Ground state of a quantum tree with seven Dirichlet ends

The wires are AB, AC, BD, CF, DE, FG, FH, GI, IJ, IK, IL, AO, BO, CO, DO, GO, KO, KO of length 1. On each, the Hamiltonian is −d²/dx². At an end marked O, ψ = 0. At the vertices A to L, ψ is continuous and its outgoing slopes add up to zero. Bound the lowest level λ₁.

Bounds are rounded outwards (lower ones down, upper ones up), and the tabulated energies are rounded up. Gaps come from the printed bounds.

The total length is 18, and cutting DE, FH, IJ or IL would isolate a part from O, so rearrangement onto an interval with one free end gives λ₁ ≥ π²/1296 ≥ 0.00761.

The torsion function w solves −w″ = 1. Its vertex values, named after the vertices, obey Σ(own − neighbour's)/ℓ = Σℓ/2, summed over a vertex's wires, of lengths ℓ:

6A − 2B − 2C = 3
−2A + 6B − 2D = 3
−2A + 6C − 2F = 3
−2B + 6D − 2E = 3
−2D + 2E = 1
−2C + 6F − 2G − 2H = 3
−2F + 6G − 2I = 3
−2F + 2H = 1
−G + 4I − J − K − L = 2
−2I + 2J = 1
−2I + 6K = 3
−2I + 2L = 1

So (A, B, C, D, E, F, G, H, I, J, K, L) = (915, 856, 1154, 918, 1163, 1812, 1490, 2057, 1923, 2168, 886, 2168)/490.

wire | ℓ | w, with x from the first end | maximum | ∫w | ∫w²
AB | 1 | 183/98 + 93x/245 − x²/2 | 1.939 at x = 93/245 | 1.8905 | 3.576
AC | 1 | 183/98 + 242x/245 − x²/2 | 2.355 at x = 242/245 | 2.1946 | 4.837
BD | 1 | 428/245 + 307x/490 − x²/2 | 1.943 at x = 307/490 | 1.8935 | 3.588
CF | 1 | 577/245 + 129x/70 − x²/2 | 3.698 at F | 3.1099 | 9.823
DE | 1 | 459/245 + x − x²/2 | 2.373 at E | 2.2068 | 4.892
FG | 1 | 906/245 − 11x/70 − x²/2 | 3.698 at F | 3.4527 | 11.959
FH | 1 | 906/245 + x − x²/2 | 4.198 at H | 4.0313 | 16.274
GI | 1 | 149/49 + 339x/245 − x²/2 | 3.924 at I | 3.5660 | 12.783
IJ | 1 | 1923/490 + x − x²/2 | 4.424 at J | 4.2578 | 18.151
IK | 1 | 1923/490 − 396x/245 − x²/2 | 3.924 at I | 2.9497 | 9.075
IL | 1 | 1923/490 + x − x²/2 | 4.424 at L | 4.2578 | 18.151
AO | 1 | 183/98 − 67x/49 − x²/2 | 1.867 at A | 1.0170 | 1.326
BO | 1 | 428/245 − 611x/490 − x²/2 | 1.747 at B | 0.9568 | 1.171
CO | 1 | 577/245 − 909x/490 − x²/2 | 2.355 at C | 1.2609 | 2.053
DO | 1 | 459/245 − 673x/490 − x²/2 | 1.873 at D | 1.0201 | 1.334
GO | 1 | 149/49 − 249x/98 − x²/2 | 149/49 at G | 1.6037 | 3.344
KO | 1 | 443/245 − 641x/490 − x²/2 | 1.808 at K | 0.9874 | 1.249
KO | 1 | 443/245 − 641x/490 − x²/2 | 1.808 at K | 0.9874 | 1.249

For a positive function, the least value of −w″/w is a lower bound (Barta), so λ₁ ≥ 1/max w ≥ 0.2260. As a trial state, w gives λ₁ ≤ ∫w/∫w² ≈ 41.644/124.84, at most 0.3336.

A bound on λ₂ comes from the trace of the Green function. Between vertices it is the inverse R of the conductance matrix, and 490R has the lower triangle

A: 225
B: 90 232
C: 95 38 247
D: 45 116 19 303
E: 45 116 19 303 793
F: 60 24 156 12 12 408
G: 25 10 65 5 5 170 275
H: 60 24 156 12 12 408 170 898
I: 15 6 39 3 3 102 165 102 393
J: 15 6 39 3 3 102 165 102 393 883
K: 5 2 13 1 1 34 55 34 131 131 207
L: 15 6 39 3 3 102 165 102 393 393 131 883

Setting ψ = 0 at all vertices lowers no level, and reduces Σ1/λₙ by T = Σℓ(Rᵤᵤ + Rᵤᵥ + Rᵥᵥ)/3 = (547 + 567 + 651 + 811 + 1399 + 853 + 1714 + 833 + 1669 + 731 + 1669 + 225 + 232 + 247 + 303 + 275 + 207 + 207)/1470 = 438/49. It leaves the lowest levels π² and π². So 1/λ₁ ≤ T + 1/π², or λ₁ ≥ 0.1106, and 1/λ₂ ≤ T + 2/π² − 1/0.3336, or λ₂ ≥ 0.162. That fails to clear 0.3336.

Grounding one more vertex (ψ = 0 there) gives a lowest level of at most λ₂. The new torsion function peaks at 43/10 for A, 127/29 for B, 77/19 for C, 4.406 for D, 4.416 for E, 7/2 for F, 13/5 for G, 3.948 for H, 3.179 for I, 3.687 for J, 3.901 for K and 3.687 for L. With G grounded it has A = 35/22, B = 18/11, C = 18/11, D = 20/11, E = 51/22, F = 20/11, H = 51/22, I = 21/10, J = 13/5, K = 6/5, L = 13/5 and peaks at J and at L, so Barta gives λ₂ ≥ 0.384.

The energy of w is 41.644/124.84 ≈ 0.3336, and its variance is 18/124.84 − 0.3336² ≈ 0.0329. Temple's bound is 0.3336 − 0.0329/(0.384 − 0.3336), which leaves nothing. Each further step solves −v″ = w and replaces w by v. The table gives its energy and variance, and Temple's bound both with λ₂ ≥ 0.384 and with λ₂ ≥ 0.55, which an exact count of levels proves.

step | upper | variance | lower, with 0.384 | with 0.55 | smaller gap/upper | time so far
1 | 0.3336 | 0.0329 | no bound | 0.1815 | 46% | <1 ms
2 | 0.30683 | 0.002412 | 0.2755 | 0.2969 | 3.2% | 4 ms
3 | 0.30116 | 0.00057 | 0.2942 | 0.2988 | 0.78% | 6 ms
4 | 0.2996961 | 0.0001481 | 0.29793 | 0.29910 | 0.20% | 9 ms

With the bound on λ₂ at 1.84 times the last energy, this converges slowly. On a wire of length ℓ, a solution of energy k² is fixed by its end values, which allows an exact count. The number of levels below k² is Σ⌊kℓ/π⌋ plus the number of negative Gaussian pivots of the vertex matrix with diagonal Σ cot kℓ and off-diagonals −1/sin kℓ.

Here every kℓ is below π, so only the pivots count.

k | pivots, A to L | count
0.5469 | 4.93, 4.18, 4.04, 4.01, 0.721, 4.00, 4.00, 0.504, 5.25, 0.939, 3.70, 0.00046 | 0
0.547 | 4.93, 4.18, 4.04, 4.01, 0.721, 4.00, 4.00, 0.503, 5.25, 0.938, 3.69, −0.00038 | 1

The count alone gives 0.29909 ≤ λ₁ ≤ 0.29921. The iteration's best lower bound is sharper, so in all 0.29910 ≤ λ₁ ≤ 0.29921.